Ground state of 6 logarithmic charges on the interval (0, 1) beside 2 fixed charges

6 classical unit charges move on the interval (0, 1), with the pair energy −ln|x − x′|. Each also has the energy U(x) = −ln|x| − 5 ln|x − 1|, from a charge 1 fixed at 0 and a charge 5 fixed at 1. Find the lowest energy E₀, and how close small clusters come to it from below.

Bounds are rounded outwards (lower ones down, upper ones up). Gaps come from the printed bounds.

With the order fixed, every term is convex, so the energy lies above its tangent plane and a stationary point is that sector's minimum. Following Stieltjes, let y = Π(x − x_i). The force on x_i from the other mobile charges is y″/(2y′), and must equal U′ = −1/x − 5/(x − 1). So (x² − x)y″ + (12x − 2)y′ vanishes at all 6 zeros of y, and is a multiple of y. The leading power fixes the factor as 102.

The operator acts as x ↦ 12x − 2, x² ↦ 26x² − 6x, x³ ↦ 42x³ − 12x², x⁴ ↦ 60x⁴ − 20x³, x⁵ ↦ 80x⁵ − 30x⁴, x⁶ ↦ 102x⁶ − 42x⁵. Matching powers from the top, each coefficient is the one before times −21/11, −5/7, −1/3, −3/19, −1/15, −1/51, so y is proportional to the shifted Jacobi polynomial 10659x⁶ − 20349x⁵ + 14535x⁴ − 4845x³ + 765x² − 51x + 1, with zeros at 0.032, 0.107, 0.217, 0.356, 0.514, 0.684.

The energy needs only symmetric functions. The discriminant Π(x_i − x_j)² is 5⁵·11⁻⁹·13³·17⁻⁵·19⁻⁷, while |y(0)| = 3⁻¹·11⁻¹·17⁻¹·19⁻¹ and |y(1)| = 3⁻¹·5·13·17⁻¹·19⁻¹. So
E₀ = 6 ln 3 − 7.5 ln 5 + 5.5 ln 11 − 6.5 ln 13 + 8.5 ln 17 + 9.5 ln 19,
which lies between 43.091626 and 43.091627.

Cluster bounds, for comparison. Averaging over all subsets of m charges, E is 30/(m(m − 1)) times the mean energy of a subset in the weaker field tU, with t = (m − 1)/5. The same equation gives a subset's minimum. The last column is the gap per pair, relative to the unit coupling.
m | t | polynomial | best positions | minimum | factor | lower bound | gap
2 | 1/5 | 187x² − 119x + 7 | 0.066, 0.571 | 2.25346 | 15 | 33.801 | 62%
3 | 2/5 | 4862x³ − 4641x² + 1071x − 42 | 0.049, 0.282, 0.623 | 7.70378 | 5 | 38.518 | 30%
4 | 3/5 | 11407x⁴ − 14518x³ + 5712x² − 748x + 22 | 0.041, 0.182, 0.398, 0.652 | 16.30518 | 5/2 | 40.762 | 16%
5 | 4/5 | 29458858x⁵ − 46866365x⁴ + 25974130x³ − 5994030x² + 533715x − 12558 | 0.036, 0.134, 0.283, 0.468, 0.671 | 28.09336 | 3/2 | 42.140 | 6.3%